Density-matrix bounds for cyclopropenone (C₃H₂O) as the C1–O bond stretches, (8e, 8o)

The model geometry is planar C2v, with these bond lengths in Å: C1–O 1.19; C1–C2, C1–C3 1.43; C2–C3 1.35; C2–H1, C3–H2 1.07. Angle: H1–C2–C1 153°. From there C1–O is set to r = 1, 1.19, 1.4, 1.7, 2, 2.4 and 3 Å, the pieces moving rigidly. At each point H is the Coulomb Hamiltonian of 8 electrons in the 8 natural orbitals of a ¹A₁ CASSCF/cc-pVDZ solution, with 10 inner orbitals (6 a₁, 4 b₂) kept full. This finite model is defined by its integrals in double precision, and its lower bounds say nothing about the continuum.

Orbitals at 1.19 Å (C2v labels; main atomic weights):
1 (a₁): σ(C1–O); O 2p 49%, C1 2p 18%, C2/C3 2p 14%
2 (a₁): σ(C2–C3); C2/C3 2p 69%, O 2p 15%
3 (b₁): π(C1–O); O 2p 44%, C1 2p 39%
4 (b₁): π(C2–C3); C2/C3 2p 71%, O 2p 27%
5 (a₂): π*(C2–C3); C2/C3 2p 99%
6 (b₁): π*(C1–O); C1 2p 56%, O 2p 26%
7 (b₂): σ*(C2–C3); C2/C3 2p 58%, C2/C3 2s 36%
8 (a₁): σ*(C1–O); C1 2s 31%, O 2p 23%, C1 2p 20%, non-valence 11%

E(r) is H's lowest singlet eigenvalue, in millihartree (mEh) from −189.545 hartree. The correlation energy will mean its depth below the restricted Hartree–Fock solution of H that is reached from Φ, the closed-shell determinant of these orbitals with most weight in that state. How do the lower bounds hold up along this path, and do MP2 or coupled cluster fall below them?

Energy bounds are rounded outwards (lower ones down, upper ones up), and MP2, CCSD and CCSD(T) energies towards E. The bounds' gaps, and the percentages that follow, come from the printed numbers.

⟨H⟩ is linear in the one- and two-electron density matrices (the moments), so its minimum under conditions that every state obeys is a lower bound, here certified in interval arithmetic. The minimizing moments are called the optimum. With annihilators a, occupations n = a†a and their total N, ⟨B†B⟩ ≥ 0 for any linear combination B of monomials aa (D), a†a† (Q) or a†a (G). For aaa (T1) or a†aa (T2), the three-electron terms cancel in ⟨B†B + BB†⟩ ≥ 0. The moments are spin-invariant, and obey the sum rules ⟨X(N − 8)⟩ = ⟨XS_z⟩ = 0 for X = 1 or a†a.

Full CI gives the trial state Ψ (¹A₁), which is numerically exact, so the gaps below are the lower bounds' own slack.
r | natural occupations | weight of Φ | correlation energy | E ≤
1 Å | 1.99 1.98 1.98 1.94 0.06 0.03 0.02 0.01 | 0.94 | 99.9 | −6.192
1.19 Å | 1.98 1.98 1.96 1.94 0.06 0.04 0.02 0.02 | 0.93 | 116 | −116.701
1.4 Å | 1.98 1.96 1.95 1.93 0.07 0.05 0.04 0.02 | 0.91 | 135 | −82.844
1.7 Å | 1.98 1.95 1.91 1.90 0.10 0.09 0.05 0.02 | 0.87 | 145 | 12.101
2 Å | 1.98 1.95 1.85 1.84 0.17 0.14 0.05 0.02 | 0.82 | 121 | 87.53
2.4 Å | 1.98 1.95 1.84 1.63 0.38 0.15 0.04 0.02 | 0.72 | 90.0 | 140.38
3 Å | 1.98 1.96 1.95 1.17 0.83 0.05 0.04 0.02 | 0.55 | 98.6 | 145.853

Lower bounds, with each gap as a share of the correlation energy:
r | DQ | DQG | DQG+T1 | DQG+T1+T2
1 Å | −228 (222%) | −12.68 (6.5%) | −7.537 (1.3%) | −6.336 (0.14%)
1.19 Å | −852 (634%) | −126.18 (8.2%) | −118.91 (1.9%) | −117.002 (0.26%)
1.4 Å | −1184 (816%) | −96.64 (10%) | −86.80 (2.9%) | −83.604 (0.56%)
1.7 Å | −1276 (888%) | −9.1 (15%) | 4.57 (5.2%) | 10.138 (1.4%)
2 Å | −1235 (1093%) | 58.1 (24%) | 76.32 (9.3%) | 84.58 (2.4%)
2.4 Å | −1158 (1443%) | 106.8 (37%) | 128.61 (13%) | 136.84 (3.9%)
3 Å | −1104 (1268%) | 133.55 (12%) | 143.20 (2.7%) | 145.470 (0.39%)
mean seconds | 0.09 | 0.2 | 0.4 | 2.0

Next is the DQG optimum, uncertified. An eigenvalue is the least value of a condition's mean square over B with coefficients of norm 1 (– if above −10⁻⁵). At 2.4 Å and 3 Å another singlet is so close that the optimum may resemble a mixture of states.
r | DQG gap | largest difference from Ψ's occupations | T1 eigenvalue | T2 eigenvalue | gap closed by T1
1 Å | 6.488 | 0.0073 | −0.0076 | −0.018 | 79%
1.19 Å | 9.479 | 0.0096 | −0.011 | −0.026 | 77%
1.4 Å | 13.796 | 0.013 | −0.017 | −0.034 | 71%
1.7 Å | 21.201 | 0.028 | −0.019 | −0.031 | 64%
2 Å | 29.43 | 0.055 | −0.028 | −0.042 | 62%
2.4 Å | 33.58 | 0.12 | −0.051 | −0.063 | 65%
3 Å | 12.303 | 0.062 | −0.025 | −0.031 | 78%

At 1.19 Å, Ψ has the leading weights |22220000⟩ 0.931, |22202000⟩ 0.015, |22020200⟩ 0.0074 (digits are occupations of that point's natural orbitals, in order). The DQG optimum violates T2, for example on orbitals 3 [π(C1–O)], 4 [π(C2–C3)] and 6 [π*(C1–O)]. Take B₁ = a†₆↓a₄↑a₃↑ and B₂ = a†₄↓a₆↑a₃↑ (braces are anticommutators).
rounded mean of | Ψ | DQG
{B₁†, B₁} = n₃↑n₄↑(1−n₆↓) + (1−n₃↑)(1−n₄↑)n₆↓ = n₆↓ + n₃↑n₄↑ − n₃↑n₆↓ − n₄↑n₆↓ | 0.946 | 0.965
{B₂†, B₂} = n₃↑(1−n₄↓)n₆↑ + (1−n₃↑)n₄↓(1−n₆↑) | 0.005 | 0.004
{B₁†, B₂} = −[n₃↑ + (1−n₃↑)]a†₄↑a†₄↓a₆↓a₆↑ = −a†₄↑a†₄↓a₆↓a₆↑ | 0.054 | 0.089
In the last column the cross term's size exceeds the Cauchy–Schwarz limit √(0.965×0.004) = 0.062. For B = B₁ − 8B₂, ⟨B†B + BB†⟩ = 0.965 + 64×0.004 − 16×0.089 = −0.203, against 0.402 in Ψ. Alone, this 2×2 block gives E ≥ −126.06, closing 1.3% of the gap.

That optimum also violates T1, for example on orbitals 4 [π(C2–C3)], 5 [π*(C2–C3)] and 6 [π*(C1–O)]. Take B₁ = a₆↓a₆↑a₅↑ and B₂ = a₅↑a₄↓a₄↑.
rounded mean of | Ψ | DQG
{B₁†, B₁} = n₅↑n₆↑n₆↓ + (1−n₅↑)(1−n₆↑)(1−n₆↓) = 1 − n₅↑ − n₆↑ − n₆↓ + n₅↑n₆↑ + n₅↑n₆↓ + n₆↑n₆↓ | 0.946 | 0.967
{B₂†, B₂} = n₄↑n₄↓n₅↑ + (1−n₄↑)(1−n₄↓)(1−n₅↑) | 0.005 | 0.004
{B₁†, B₂} = [n₅↑ + (1−n₅↑)]a†₆↑a†₆↓a₄↓a₄↑ = a†₆↑a†₆↓a₄↓a₄↑ | −0.054 | −0.089
In the last column the cross term's size exceeds the Cauchy–Schwarz limit √(0.967×0.004) = 0.062. For B = B₁ + 8B₂, ⟨B†B + BB†⟩ = 0.967 + 64×0.004 − 16×0.089 = −0.201, against 0.402 in Ψ. Alone, this 2×2 block gives E ≥ −126.08, closing 1.1% of the gap.

At 2.4 Å, where the DQG gap is largest in mEh, Ψ has the leading weights |22220000⟩ 0.717, |22202000⟩ 0.117, |22111100⟩ 0.104. The DQG optimum violates T1, for example on orbitals 3 [σ(C1–O)], 4 [O 2pπ] and 5 [σ*(C1–O)]. Take B₁ = a₅↑a₃↓a₃↑ and B₂ = a₅↑a₄↓a₄↑.
rounded mean of | Ψ | DQG
{B₁†, B₁} = n₃↑n₃↓n₅↑ + (1−n₃↑)(1−n₃↓)(1−n₅↑) = 1 − n₃↑ − n₃↓ − n₅↑ + n₃↑n₃↓ + n₃↑n₅↑ + n₃↓n₅↑ | 0.129 | 0.094
{B₂†, B₂} = n₄↑n₄↓n₅↑ + (1−n₄↑)(1−n₄↓)(1−n₅↑) | 0.008 | 0.008
{B₁†, B₂} = [n₅↑ + (1−n₅↑)]a†₃↑a†₃↓a₄↓a₄↑ = a†₃↑a†₃↓a₄↓a₄↑ | 0.027 | 0.059
In the last column the cross term's size exceeds the Cauchy–Schwarz limit √(0.094×0.008) = 0.027. For B = B₁ − 2B₂, ⟨B†B + BB†⟩ = 0.094 + 4×0.008 − 4×0.059 = −0.110, against 0.053 in Ψ. Alone, this 2×2 block gives E ≥ 107.2, closing 1.2% of the gap.

That optimum also violates T2, for example on orbitals 2 [π(C–C)], 4 [O 2pπ] and 7 [π*(C2–C3)]. For B = a†₄↓a₇↑a₂↑, {B†, B} = n₂↑(1−n₄↓)n₇↑ + (1−n₂↑)n₄↓(1−n₇↑) = n₄↓ − n₂↑n₄↓ + n₂↑n₇↑ − n₄↓n₇↑ has the mean 0.004 in Ψ, but −0.018 in that optimum. Alone, this inequality gives E ≥ 107.1, closing 0.9% of the gap.

At 3 Å, Ψ has the leading weights |22220000⟩ 0.552, |22202000⟩ 0.394, |20220200⟩ 0.011. The DQG optimum violates T1, for example on orbitals 3 [π(C–C)], 4 [O 2pπ] and 7 [π*(C2–C3)]. For B = a₇↑a₄↑a₃↓, {B†, B} = n₃↓n₄↑n₇↑ + (1−n₃↓)(1−n₄↑)(1−n₇↑) = 1 − n₃↓ − n₄↑ − n₇↑ + n₃↓n₄↑ + n₃↓n₇↑ + n₄↑n₇↑ has the mean 0.006 in Ψ, but −0.011 in that optimum. Alone, this inequality gives E ≥ 133.57, closing 0.2% of the gap.

MP2, CCSD (iterated from the CISD amplitudes) and CCSD(T) are floating-point values for the same H, on the restricted Hartree–Fock solution that Φ relaxes to.
r | HOMO–LUMO gap (hartree) | MP2 | CCSD | CCSD(T)
1 Å | 0.66 | 14.5 | −5.63 | −5.93
1.19 Å | 0.64 | −93.4 | −115.68 | −116.29
1.4 Å | 0.60 | −55.8 | −80.6 | −82.03
1.7 Å | 0.58 | 60.1 | 17.7 | 13.78
2 Å | 0.62 | 145.2 | 94.0 | 90.7
2.4 Å | 0.54 | 181.9 | 142.17 | 140.84
3 Å | 0.52 | 196.8 | 146.98 | 146.43
All the values shown lie above the upper bounds, and so above E.

One point's lower bound and another's upper bound enclose E(3 Å) − E(1.19 Å), which the trial energies put at 262.554.
conditions | at least | at most | width over that
DQG | 133.55 − (−116.701) = 250.251 | 145.853 − (−126.18) = 272.033 | 8.3%
DQG+T1 | 143.20 − (−116.701) = 259.901 | 145.853 − (−118.91) = 264.763 | 1.9%
DQG+T1+T2 | 145.470 − (−116.701) = 262.171 | 145.853 − (−117.002) = 262.855 | 0.26%
DQG proves that 1.19 Å is the lowest of these points in this orbital space, whereas DQ cannot rule out 1 Å, 1.4 Å, 1.7 Å, 2 Å, 2.4 Å or 3 Å.